Certifying the spin gap of a seven-site piece of the triangular lattice in the Hubbard model

The sites, with one orbital each, lie on a triangular grid:

 1   2
   3   4   5
         6   7

The 10 nearest-neighbour bonds are 1–2–…–7, 1–3, 2–4, 4–6 and 5–7. The Hamiltonian is H = −t Σ hᵢⱼ + U Σ nᵢ↑nᵢ↓, where hᵢⱼ = Σσ (c†ᵢσ cⱼσ + h.c.) hops along a bond. Here t = 1 and U = 3, so energies are in units of t.

For seven electrons in this finite lattice model, E(S) is the lowest energy with total spin S. Which spin lies lowest, and by how much?

Bounds are rounded outwards (lower ones down, upper ones up, after a tiny safety margin that can shift even round values). Gaps and percentages come from the rounded numbers.

The one-electron levels are −3, −2, 0, 1 (three times) and 2, so seven free electrons leave an open shell, with one in the three orbitals at 1. That level is spanned by |2⟩ − |3⟩, |5⟩ − |6⟩ and |1⟩ − |2⟩ + |5⟩ − |7⟩. The odd ring on sites 5, 6 and 7 puts the graph outside Lieb's theorem.

S | multiplets | free electrons | E(S) ≤ (numerical eigenvector)
1/2 | 784 | −9.00 | −4.838
3/2 | 392 | −8.00 | −4.455
5/2 | 48 | −5.00 | −2.913
7/2 | 1 | 0.00 | 0.001

The trial states suggest Δ = E(3/2) − E(1/2) ≈ 0.383, but a positive lower bound on Δ needs a lower bound on E(3/2) above −4.838. We minimize ⟨H⟩ over moments for which ⟨A†B⟩ is a positive semidefinite matrix, and verify the dual solution in interval arithmetic. The sector enters as ⟨A†Z⟩ = 0 for Z = Σnᵢ − 7 and the total Sᶻ − S and S⁺, which annihilate a multiplet's top state. Moments are averaged over the eight permutations of the sites that preserve H. Rung 0 draws A and B from 1, cᵢσ, nᵢ, nᵢ↑nᵢ↓, cᵢ↑cᵢ↓ and the spins Sᵢ, and each later rung adds a family, all together with adjoints, spin-rotated images and i ↔ j.

rung | added | moments | seconds | E(1/2) ≥ | E(3/2) ≥ | Δ ≥ | Δ ≤
0 | – | 91 and 91 | 0.1 | −8.751 | −7.969 | −3.131 | 4.296
1 | nᵢ↓cᵢ↑ on the 7 sites | 127 and 127 | 0.1 | −6.013 | −5.069 | −0.231 | 1.558
2 | Sᶻᵢcⱼ↑ + S⁻ᵢcⱼ↓ on the 10 bonds | 275 and 275 | 0.5 | −5.218 | −4.749 | 0.089 | 0.763
3 | Sᶻᵢcₖ↑ + S⁻ᵢcₖ↓ on the 6 pairs i, k two bonds apart | 407 and 407 | 0.8 | −5.126 | −4.716 | 0.122 | 0.671
4 | c†ⱼ↓cᵢ↑cᵢ↓ on the 10 bonds | 635 and 635 | 1.6 | −5.056 | −4.645 | 0.193 | 0.601
5 | nᵢcⱼ↑ on the 10 bonds | 901 and 901 | 3.7 | −4.994 | −4.575 | 0.263 | 0.539
6 | c†c and cc on all 21 pairs (the D, Q and G conditions) | 1081 and 1081 | 6.4 | −4.959 | −4.526 | 0.312 | 0.504
7 | the spin-½ parts of c†cc, one factor per site, on the 12 connected triples | 1889 and 1889 | 32 | −4.900 | −4.487 | 0.351 | 0.445

Rung 2 is the first to prove Δ > 0, and the last bracket is 25% as wide as the expected gap. For the other spins, rung 1 without the condition on S⁺ gives E(S) ≥ −3.141 for all S ≥ 5/2. So the ground state is a doublet, and these bounds put every other spin at least 0.351 higher. Here the sectors are small enough for verified Cholesky factorizations of H − E. With the numerical eigenvectors they give −4.8381 ≤ E(1/2) ≤ −4.8380 and −4.4558 ≤ E(3/2) ≤ −4.4557, so 0.3822 ≤ Δ ≤ 0.3824. The differences of each rung's two lower bounds, 0.944, 0.469, 0.410, 0.411, 0.419, 0.433 and 0.413 from rung 1 on, are only estimates. At rung 7, a rotation-invariant mixture with only ⟨S²⟩ ≥ 15/4 has 848 moments and gives E(3/2) ≥ −4.631, a loss of 0.144. Keeping Sᶻ = 3/2 but dropping the condition on S⁺ gives −4.487, with no loss at these digits.

Some uncertified moments at rung 7, beside the symmetry-averaged trial states', are:

moment | S = 1/2, optimum | S = 1/2, trial | S = 3/2, optimum | S = 3/2, trial
⟨Sᶻ₁⟩ | 0.008 | 0.009 | 0.296 | 0.376
⟨Sᶻ₂⟩ | 0.137 | 0.135 | 0.190 | 0.150
⟨Sᶻ₄⟩ | −0.062 | −0.058 | 0.146 | 0.150
⟨h₁₂⟩ | 0.816 | 0.820 | 0.715 | 0.604
⟨h₂₃⟩ | 0.740 | 0.814 | 0.611 | 0.864
⟨h₂₄⟩ | 0.745 | 0.742 | 0.757 | 0.763
electrons per orbital at −3.000 | 1.916 | 1.921 | 1.917 | 1.921
electrons per orbital at −2.000 | 1.874 | 1.886 | 1.846 | 1.875
electrons per orbital at 0.000 | 1.563 | 1.653 | 1.009 | 1.008
electrons per orbital at 1.000 | 0.508 | 0.473 | 0.707 | 0.692
electrons per orbital at 2.000 | 0.124 | 0.120 | 0.108 | 0.120

For other values of U the first rungs give these lower bounds on Δ.

U | E(1/2) ≤ | E(3/2) ≤ | difference | rung 1 | rung 2 | rung 3 | rung 4 | rung 5 | rung 6 | rung 7
−8 | −28.626 | −22.193 | 6.433 | 5.975 | 6.080 | 6.128 | 6.288 | 6.383 | 6.402 | 6.428
−2 | −13.156 | −11.170 | 1.986 | 1.871 | 1.915 | 1.930 | 1.960 | 1.977 | 1.982 | 1.985
1 | −7.386 | −6.662 | 0.724 | 0.650 | 0.679 | 0.686 | 0.702 | 0.716 | 0.721 | 0.723
2 | −5.990 | −5.470 | 0.520 | 0.219 | 0.359 | 0.379 | 0.425 | 0.471 | 0.499 | 0.514
4 | −4.037 | −3.686 | 0.351 | −0.460 | 0.005 | 0.051 | 0.131 | 0.211 | 0.262 | 0.314
8 | −2.443 | −2.046 | 0.397 | −0.519 | 0.113 | 0.182 | 0.233 | 0.280 | 0.307 | 0.347
16 | −1.309 | −1.050 | 0.259 | −0.325 | 0.122 | 0.173 | 0.186 | 0.199 | 0.216 | 0.230